10 repelling beads joined by 12 springs

Classical beads a to j move in three dimensions. Each of the springs ab, aj, bc, cd, ci, de, dh, ef, ei, fg, gh, ij has the energy r²/2, and each of the 45 pairs of beads adds 1/r, r being their distance. Springs can cross. Enclose the lowest energy E₀.

Bounds are rounded outwards (lower ones down, upper ones up), the best c down, and energies in other dimensions up. Gaps come from the printed bounds.

For any w > 0, 1/r ≥ m(w) − wr²/2 with m = (3/2)w^(1/3), and equality at w = 1/r³. Giving each pair a weight w leaves Σ m(w) plus a quadratic form in the positions, with the matrix Ω = L − L(w), where L is the springs' graph Laplacian and L(w) that of the weights. So Ω ⪰ 0 proves E₀ ≥ Σ m(w).

Equal weights. The degrees are 2, 2, 3, 3, 3, 2, 2, 2, 3, 2, and det(λ − L) = λ(λ − 4)(λ² − 3λ + 1)(λ² − 5λ + 5)²(λ² − 7λ + 9). Its lowest nonzero root, 0.38197, must cover the eigenvalue 10w of L(w), so w = 0.03819 (rounded down) and E₀ ≥ 22.73.

Paths. There are 12, 16, 10, 6, 1 pairs at graph distances D = 1, 2, 3, 4, 5. Try w = c/D³. By Cauchy–Schwarz a pair's r² is at most D times the sum of r² along a shortest path, so it loads each spring there by c/D², shared equally among such paths. The loads, divided by c, are
cd ei: 1 + 3/4 + 5/9 + 3/16 + (1/2)/25 = 2.5131
bc dh ef ij: 1 + 3/4 + 3/9 + 3/16 + (1/2)/25 = 2.2908
ci de: 1 + 3/4 + 2/9 + 1/16 = 2.0347
ab aj fg gh: 1 + 2/4 + 1/9 + 1/16 + (1/2)/25 = 1.6936
Loads up to 1 keep Ω ⪰ 0, so c ≈ 0.3979. The unrounded c gives m ≈ 1.1033, 0.5516, 0.3678, 0.2758, 0.2207 and E₀ ≥ 27.61. Testing Ω directly allows c = 0.4832, for 29.46.

Free weights. E is convex in the Gram matrix of the beads, so its minimum in 9 dimensions is easy to find, and its unrounded distances give the best w, here rounded down.
pairs | D | r | w | m
ab aj fg gh | 1 | 1.200 | 0.579 | 1.2502
bc dh ef ij | 1 | 1.379 | 0.381 | 1.0874
cd ei | 1 | 1.449 | 0.328 | 1.0345
ci de | 1 | 1.265 | 0.494 | 1.1858
ac ai dg eg | 2 | 2.214 | 0.0921 | 0.6774
bd ch ej fi | 2 | 2.812 | 0.0449 | 0.5331
bi cj df eh | 2 | 2.055 | 0.115 | 0.7294
bj fh | 2 | 1.835 | 0.161 | 0.8160
ce di | 2 | 1.923 | 0.14 | 0.7789
ad ae cg gi | 3 | 3.626 | 0.0209 | 0.4132
be cf dj hi | 3 | 3.198 | 0.0305 | 0.4687
bh fj | 3 | 4.146 | 0.014 | 0.3615
af ah bg gj | 4 | 5.004 | 0.00798 | 0.2997
bf hj | 4 | 4.534 | 0.0107 | 0.3305
ag | 5 | 5.692 | 0.00542 | 0.2635
Ω has the diagonal 0.595, 0.656, 1.354, 1.354, 1.354, 0.656, 0.595, 0.656, 1.354, 0.656, and exact elimination finds only the positive pivots 0.595, 0.358, 0.482, 0.639, 1.15, 0.315, 0.04, 0.01, 0.01. So E₀ ≥ 31.114. Weights of 14 digits (<0.01 s) give 31.133789, and with the best of 150 descents in 3D,
31.133789 ≤ E₀ ≤ 31.133790.

Relative to the upper bound, the gap is 27% with equal weights, 11% with paths, 5.4% with the best c and under 0.0001% with free weights. The relaxed optimum spans 2 dimensions (numerically), with Σx² = 35.5, 4.97 along its principal axes. In a ground state the form ½ Σ Ω_ij x_i·x_j of the 14-digit weights can't exceed their gap, 1×10⁻⁶. Past its lowest 3, the eigenvalues of that Ω exceed 0.25, so the squared distances from a plane sum to at most 8×10⁻⁶. In 1D the best found is 38.187.